The 4pσ level of BH⁵⁺ at R = 1.2 bohr

An electron in ℝ³ has H = −½Δ − 5/r_A − 1/r_B in atomic units, with A and B fixed 1.2 apart. In ξ = (r_A+r_B)/1.2 and η = (r_B−r_A)/1.2, 4pσ has axial angular momentum m = 0, 2 nodes in ξ and one node in η. We enclose the 4pσ eigenvalue E.

Bounds are rounded outwards (lower ones down, upper ones up). Gaps and percentages come from the printed numbers, unless stated otherwise.

At R = 0 the level is the 4p state of charge 6, at −9/8. 3sσ and 4pσ never cross, so at large R they end at −25/18 (n = 3 on A) and −25/32 (n = 4 on A), 4pσ with parabolic numbers n₁ = 2, n₂ = 1.

With E = −(25/18)p², 2r_Ar_B(H−E) splits into
X = −∂(ξ²−1)∂ + p²(ξ²−1) − 7.2ξ on ξ > 1 and Y = −∂(1−η²)∂ + p²(1−η²) − 4.8η on |η| < 1.
Let α be X's third eigenvalue, and β Y's second. Both grow with p, and they cancel at the p of 4pσ. So any p and λ with α ≥ λ ≥ −β prove E ≥ −(25/18)p², and the reverse inequalities prove the reverse.

For a lower bound take p = 0.895 and λ = −3.15, and put ν = 7.2/2p = 720/179 and x = 1.79(ξ−1). Expand in Laguerre functions, f = e^(−x/2) Σ cₖLₖ(x). X is the diagonal 3.58(k+1/2) − ν(ν−1) − 7.2, plus D†D with D = x d/dx + x/2 − 541/179. D†D is a sum of squares that link neighbouring k. Dropping the squares that reach k ≥ 5 can only lower X + 3.15. It leaves a diagonal tail ≥ 3.48 and this form, exact in the proof and rounded here:
−14.42c₀² − 10.84c₁² − 7.257c₂² − 3.677c₃² − 0.09692c₄² + (3.022c₀ + c₁)² + (2.022c₁ + 2c₂)² + (1.022c₂ + 3c₃)² + (0.02235c₃ + 4c₄)².
Gaussian elimination, here and below on the exact form, gives the pivots −5.28 (c₀), −4.02 (c₁), 1.86 (c₂), 0.266 (c₃), 15.9 (c₄). Each negative one counts an eigenvalue under λ, and with 2 negative pivots, α ≥ −3.15.

On series Σ (2l+1)uₗPₗ(η) of Legendre polynomials, Y − 3.15 has the form Σ [(2l+1)(l²+l−7.95)uₗ² + 4.8(l+1)(uₗ−uₗ₊₁)² + 0.801025(l+1)(l+2)(uₗ−uₗ₊₂)²/(2l+3)]. Dropping the squares that reach l ≥ 5 leaves a tail ≥ 22.05 and this symmetric 5×5 band matrix:
l | diagonal | to l+1 | to l+2 | pivot
0 | −2.616 | −4.8 | −0.5340 | −2.62
1 | −2.489 | −9.6 | −0.9612 | 6.32
2 | 16.16 | −14.4 | −1.373 | 4.51
3 | 62.91 | −19.2 | – | 7.99
4 | 129.0 | – | – | 56.6
With one negative pivot, β ≥ 3.15 and E ≥ −(25/18)(0.895)² ≥ −1.113.

For an upper bound keep every square, but set the coefficients with k ≥ 5 or l ≥ 5 to zero, which can only raise α and β. At p = 0.89, λ = −3.2 and ν = 360/89, X + 3.2 gives
−14.54c₀² − 10.98c₁² − 7.417c₂² − 3.857c₃² − 0.2966c₄² + (3.045c₀ + c₁)² + (2.045c₁ + 2c₂)² + (1.045c₂ + 3c₃)² + (0.04494c₃ + 4c₄)² + (−0.9551c₄)²,
with pivots −5.26 (c₀), −4.03 (c₁), 1.82 (c₂), −0.248 (c₃), 16.7 (c₄), so α < −3.2. Y − 3.2 gives Σ [(2l+1)(l²+l−8)uₗ² + 4.8(l+1)(uₗ−uₗ₊₁)² + 0.7921(l+1)(l+2)(uₗ−uₗ₊₂)²/(2l+3)]:
l | diagonal | to l+1 | to l+2 | pivot
0 | −2.672 | −4.8 | −0.5281 | −2.67
1 | −2.649 | −9.6 | −0.9505 | 5.97
2 | 15.89 | −14.4 | −1.358 | 3.46
3 | 64.31 | −19.2 | – | −7.76
4 | 154.7 | – | – | 237
With 2 negative pivots, β < 3.2 and E < −1.100.

Keeping N Laguerre and L Legendre terms, and tuning p, gives these bounds on E. The spreads are the distances between the two bounds on α, and on β, at the true p.
N | L | α spread | β spread | lower | upper | gap/(−E) | time
0 | 0 | – | – | −2.74 | none | – | 6 ms
4 | 3 | 0.2 | 1 | −1.21 | −1.08 | 12% | 6 ms
5 | 5 | 8×10⁻⁶ | 0.009 | −1.10763 | −1.10672 | 0.082% | 7 ms
5 | 7 | 8×10⁻⁶ | 4×10⁻⁶ | −1.1067660 | −1.1067647 | 0.00012% | 6 ms
6 | 9 | 9×10⁻⁷ | 2×10⁻¹⁰ | −1.106765467 | −1.106765379 | 8.0×10⁻⁶% | 7 ms
The first row, with no squares, solves 10p + 3.6/p − 12.96/p² = 10. With long cuts but one whole group of squares omitted, the bound is −1.82 without 4.8(1−η) (64% too low), −1.71 without D†D (55% too low) and −1.164 without p²(1−η²) (5.2% too low).

Uncertified, the eigenfunctions of X and Y for 4pσ have ⟨ξ⟩ = 2.908, ⟨ξ²⟩ = 14.11, ⟨η⟩ = −0.036 and ⟨η²⟩ = 0.332. So ⟨1/r_A⟩ = (5/3)(2.908 − 0.036)/(14.11 − 0.332) = 0.347, ⟨1/r_B⟩ = (5/3)(2.908 + 0.036)/(14.11 − 0.332) = 0.356. Their unrounded values give ⟨−½Δ⟩ = 0.986 and, by the virial theorem, dE/dR = 0.10.

Changing the number of ξ nodes from 2, cuts that reach a gap of 0.01% before rounding give:
level | ξ, η nodes | p | N | L | E
2pσ | 0, 1 | 1.8 | 2 | 7 | [−4.4435, −4.4433]
3pσ | 1, 1 | 1.2 | 3 | 6 | [−1.9633, −1.9630]
4pσ | 2, 1 | 0.89 | 5 | 6 | [−1.1068, −1.1067]
5pσ | 3, 1 | 0.72 | 9 | 6 | [−0.71005, −0.71003]
6pσ | 4, 1 | 0.60 | 15 | 6 | [−0.49404, −0.49403]
Written as −36/(2(n−δ)²), their midpoints have the quantum defects δ ≈ −0.013, −0.028, −0.033, −0.035 and −0.036.